Moment hierarchy for the spin-1/2 XY model on a 1/8-depleted body-centred cubic lattice, J = (−1, 0.6, 1)

Spins 1/2 with Pauli matrices X, Y, Z sit on an infinite body-centred cubic lattice with 1/8 of its sites removed. Its 3D cell has seven sites (A, B, C, D1 to D4), and D1(0,−1,0) is D1 shifted by (0,−1,0) cells. Each cell's 24 bonds form three symmetry classes:
class 1, J₁ = −1: A–D1, A–D1(0,−1,0), A–D2, A–D2(−1,0,0), A–D3, A–D3(0,−1,0), A–D4, A–D4(1,0,0) (making sheets)
class 2, J₂ = 0.6: B–D1, B–D1(1,0,0), B–D2, B–D2(0,1,0), B–D3, B–D3(1,0,0), B–D4(1,0,0), B–D4(1,1,0) (making sheets)
class 3, J₃ = 1: C–D1(0,0,1), C–D1(0,−1,1), C–D2, C–D2(−1,0,0), C–D3, C–D3(0,−1,0), C–D4(0,0,1), C–D4(1,0,1) (making sheets)
H = Σ J (XᵢXⱼ + YᵢYⱼ) counts each bond once. Bound the ground-state energy per site, e.

Bounds and proved ranges are rounded outwards (lower ends down, upper ends up). Gaps and percentages come from the printed numbers.

Let t₁, t₂, t₃ be the means of ⟨XX + YY⟩ over each class. Then e = −(8/7)t₁ + (24/35)t₂ + (8/7)t₃. Averaged over spin rotations about z, a bond has ⟨XX⟩ = ⟨YY⟩ = t/2. Squares give a first bound. Products are symmetrized, so that anticommuting strings cancel, and a string outside H is bounded by ±1.
Call A site 0 and D1, D2, D3, D4, D1(0,−1,0), D2(−1,0,0), D3(0,−1,0), D4(1,0,0) sites 1 to 8, with T₁ = X₀X₁+X₀X₂+X₀X₃+X₀X₄+X₀X₅+X₀X₆+X₀X₇+X₀X₈+Y₀Y₁+Y₀Y₂+Y₀Y₃+Y₀Y₄+Y₀Y₅+Y₀Y₆+Y₀Y₇+Y₀Y₈. For V = −12 + T₁,
  0 ≤ V² = 144 − 24T₁ + T₁².
On average T₁ = 8t₁ and T₁² ≤ 144, so −192t₁ ≥ −288.
Call B site 0 and D1, D2, D3, D1(1,0,0), D2(0,1,0), D3(1,0,0), D4(1,0,0), D4(1,1,0) sites 1 to 8, with T₁ = X₀X₁+X₀X₂+X₀X₃+X₀X₄+X₀X₅+X₀X₆+X₀X₇+X₀X₈+Y₀Y₁+Y₀Y₂+Y₀Y₃+Y₀Y₄+Y₀Y₅+Y₀Y₆+Y₀Y₇+Y₀Y₈. For V = 12 + T₁,
  0 ≤ V² = 144 + 24T₁ + T₁².
On average T₁ = 8t₂ and T₁² ≤ 144, so 192t₂ ≥ −288.
Call C site 0 and D2, D3, D1(0,0,1), D2(−1,0,0), D3(0,−1,0), D4(0,0,1), D1(0,−1,1), D4(1,0,1) sites 1 to 8, with T₁ = X₀X₁+X₀X₂+X₀X₃+X₀X₄+X₀X₅+X₀X₆+X₀X₇+X₀X₈+Y₀Y₁+Y₀Y₂+Y₀Y₃+Y₀Y₄+Y₀Y₅+Y₀Y₆+Y₀Y₇+Y₀Y₈. For V = 12 + T₁,
  0 ≤ V² = 144 + 24T₁ + T₁².
On average T₁ = 8t₃ and T₁² ≤ 144, so 192t₃ ≥ −288.
Multiplying by 0.005952, 0.003571 and 0.005952 and adding gives e ≥ −4.4568 + R, with the remainder R = −0.00008 t₁ + 0.00009 t₂ + 0.00008 t₃ (rounded away from zero). Since t₁ ≤ 2, t₂ ≥ −2 and t₃ ≥ −2, R ≥ −0.0005. So e ≥ −4.4573.

Any state bounds e from above. These repeat a unit along the given cell vectors, perhaps with commuting or disjoint gates on top, so that interval arithmetic can evaluate them on the infinite lattice.
optimized unit | repeated by | e ≤
seven unentangled spins | (1,0,0) (0,1,0) (0,0,1) | −2.9714
seven spins with 24 commuting gates exp(−iθSᶻSᶻ), one a bond, in local axes | (1,0,0) (0,1,0) (0,0,1) | −3.0948
one 14-site cluster | (1,1,0) (1,0,−1) (1,−1,0) | −3.0447
two 14-site clusters joined by seven 4-site gates | (1,2,0) (1,0,1) (1,0,−1) | −3.0777

The matrix ⟨P†Q⟩ over any list of operators is positive semidefinite in every state. A ground state averaged over symmetries keeps its energy, so entries can be equated under translations and 16 point operations, and many vanish or coincide by spin symmetries and time reversal. Optimizing over the remaining entries, or moments, is a semidefinite program, whose dual certificate is verified in interval arithmetic. Lists are centred on A, B, C and D1, with 1 included, and reach is the sum of an operator's sites' distances from the centre, in bonds. For example, with A, D1, D2, D3 as sites 0 to 3, the matrix's real part includes
P \ Q | X₀ | X₁ | X₂ | iZ₀Y₂ | iZ₀Y₃
X₀ | 1 | (1/2)t₁ | (1/2)t₁ | (1/2)t₁ | (1/2)t₁
X₁ | (1/2)t₁ | 1 | ⟨X₁X₂⟩ | 0 | 0
X₂ | (1/2)t₁ | ⟨X₁X₂⟩ | 1 | −⟨Z₀Z₂⟩ | 0
iZ₀Y₂ | (1/2)t₁ | 0 | −⟨Z₀Z₂⟩ | 1 | ⟨Y₂Y₃⟩
iZ₀Y₃ | (1/2)t₁ | 0 | 0 | ⟨Y₂Y₃⟩ | 1

rung | operators added (how many at each centre) | moments | e ≥ | relative gap to −3.0948 | uncertified t₁, t₂, t₃ | seconds
1 | X, Y, Z to reach 1 (27+27+27+21); H's own bond strings to reach 1 (16+16+16+12) | 40 | −4.2023 | 36% | 1.41, −1.41, −1.41 | <0.1
2 | X, Y, Z to reach 4 (495+441+459+495); H's own bond strings to reach 3 (96+96+96+96) | 1192 | −4.2023 | 36% | 1.41, −1.41, −1.41 | 3
3 | other Pauli strings on bonds to reach 1 (56+56+56+42) | 1303 | −3.1957 | 3.3% | 1.08, −1.07, −1.08 | 5
4 | other Pauli strings on bonds to reach 3 (336+336+336+336) | 2906 | −3.1856 | 2.9% | 1.07, −1.07, −1.07 | 12

Starting from rung 3's −3.1957, each group of operators is either dropped or extended by one shell, and the extensions' gains were used to choose rung 4:
operators | e ≥ if dropped | next reach (how many) | moments | e ≥ if extended
X, Y, Z | −3.3429 | not run | – | –
H's own bond strings | −3.1957 | 5 (304+272+368+300) | 2824 | −3.1957
other Pauli strings on bonds | −4.2023 | 3 (336+336+336+336) | 2906 | −3.1856
Dropping other Pauli strings on bonds costs most, 1.0066 or 998% of that rung's gap. Of the extensions that were run, that of other Pauli strings on bonds gains most, 0.0101 or 10% of that rung's gap.

Rung 4 raises the −4.4573 worked out above to −3.1856, with a separate certificate that isn't printed. So −3.1856 ≤ e ≤ −3.0948, which is 0.1234 to 0.2142 below the unentangled state's −2.9714. Quantum Monte Carlo on 1008 sites at temperature 1/10 gives an uncertified −3.1135 ± 0.0009, 79% of the way from the lower bound to the upper. Minimizing and maximizing a mean under rung 3 and e ≤ −3.0948 bounds it too.
symmetry-averaged mean | rung 4, uncertified | best trial state | proved range
t₁ | 1.074 | 1.044 | 0.971 to 1.103
t₂ | −1.069 | −1.032 | −1.099 to −0.890
t₃ | −1.072 | −1.044 | −1.103 to −0.964
XX on A–B (2 steps) | −0.500 | not run | −0.610 to −0.311
XX on A–C (2 steps) | −0.500 | not run | −0.639 to −0.298
XX on A–D1(1,0,0) (3 steps) | 0.488 | not run | 0.315 to 0.584
XX on A–D1(0,0,1) (3 steps) | 0.488 | not run | not run
XX on A–A(0,0,1) (4 steps) | 0.477 | not run | not run

At other values of J₃, rung 3 and a state with commuting gates, its repeating unit and angles chosen afresh for each row, give these bounds, beside the rung's uncertified means:
J₃ | e ≥ | e ≤ | relative gap | t₁ | t₂ | t₃ | XX on A–B
0.25 | −2.2805 | −2.2071 | 3.3% | 1.09 | −1.08 | −1.05 | −0.49
0.5 | −2.5829 | −2.5007 | 3.3% | 1.08 | −1.08 | −1.07 | −0.50
0.75 | −2.8887 | −2.7970 | 3.3% | 1.08 | −1.07 | −1.07 | −0.50
1.25 | −3.5032 | −3.3936 | 3.2% | 1.08 | −1.07 | −1.08 | −0.50
1.5 | −3.8112 | −3.6931 | 3.2% | 1.07 | −1.07 | −1.08 | −0.51
2 | −4.4288 | −4.2935 | 3.2% | 1.07 | −1.06 | −1.08 | −0.51